A particle on a pentagon with one lead

A particle hops with amplitude −1 along the bonds 1–2, 1–5, 2–3, 3–4, 4–5, and along semi-infinite chains: one at site 3. The graph's sites have energies ε, and the chains' sites 0. Is the bottom of the spectrum, E₀, a bound state below the band edge −2?
  (a) ε = (0, 0, 0, 0, 0)
  (b) ε = (1, 0, 2, 2, 2)
  (c) ε = (0, 1, −1, −1, 0)
  (d) ε = (1, 2, 2, 0, 0)

Bounds are rounded outwards (lower ones down, upper ones up). Percentages come from the rounded numbers as printed.

(a) No hopping is positive, so for any positive ψ, H minus the ratios Hψ/ψ is a sum of squares. The least ratio is therefore a lower bound, even if ψ is not normalizable. Let ψ change by a factor x with each step out along a chain, where the ratio is then −x − 1/x. With x = 2/3 and ψ = (19, 22, 29, 22, 19), Hψ on the graph is
  −22 − 19 = −41, −19 − 29 = −48, −22 − 22 − 58/3 = −190/3, −29 − 19 = −48, −19 − 22 = −41
The least ratio is −190/87 there and −13/6 outside, so E₀ ≥ −190/87 ≥ −2.1840.

For an upper bound, take x = 2/3 and ψ = (5, 6, 8, 6, 5). A chain at site i has the amplitudes ψᵢx, ψᵢx², …, which add ψᵢ²x²/(1 − x²) to the squared norm and −2ψᵢ²x/(1 − x²) to the energy. Over the chains Σψᵢ² = 64, so ⟨H⟩ = [−2(30 + 25 + 48 + 48 + 30) − 64·(12/5)]/[186 + 64·(4/5)] = −1289/593 ≤ −2.1736. As that is below −2, the particle binds.

Hence −2.1840 ≤ E₀ ≤ −2.1736, a gap of 6.0% of the trial state's binding energy (2.1736 − 2 = 0.1736). Numerically (uncertified) E₀ ≈ −2.1739, so the lower bound has 97% of the slack.

(b) With x = 1 and ψ = (2, 3, 2, 1, 1), Hψ is
  2 − 3 − 1 = −2, −2 − 2 = −4, 4 − 3 − 1 − 2 = −2, 2 − 2 − 1 = −1, 2 − 2 − 1 = −1
The least ratio is −4/3 there and −2 outside, so E₀ ≥ −2. So nothing binds below the band. Long waves on a chain approach −2, so E₀ = −2.

(c) With x = 5/11 and ψ = (7, 8, 22, 19, 10), Hψ is
  −8 − 10 = −18, 8 − 7 − 22 = −21, −22 − 8 − 19 − 10 = −59, −19 − 22 − 10 = −51, −7 − 19 = −26
The least ratio is −51/19 there and −146/55 outside, so E₀ ≥ −51/19 ≥ −2.6843.

For an upper bound, take x = 1/2 and ψ = (3, 3, 9, 8, 4). Over the chains Σψᵢ² = 81, so ⟨H⟩ = [−2(9 + 12 + 27 + 72 + 32) + 9 − 81 − 64 − 81·(4/3)]/[179 + 81·(1/3)] = −274/103 ≤ −2.6601. As that is below −2, the particle binds.

Hence −2.6843 ≤ E₀ ≤ −2.6601, a gap of 3.7% of the trial state's binding energy (2.6601 − 2 = 0.6601). Numerically E₀ ≈ −2.6657, so the lower bound has 77% of the slack.

(d) With x = 1 and ψ = (2, 2, 2, 3, 3), Hψ is
  2 − 2 − 3 = −3, 4 − 2 − 2 = 0, 4 − 2 − 3 − 2 = −3, −2 − 3 = −5, −2 − 3 = −5
The least ratio is −5/3 there and −2 outside, so E₀ ≥ −2. So nothing binds below the band. Long waves on a chain approach −2, so E₀ = −2.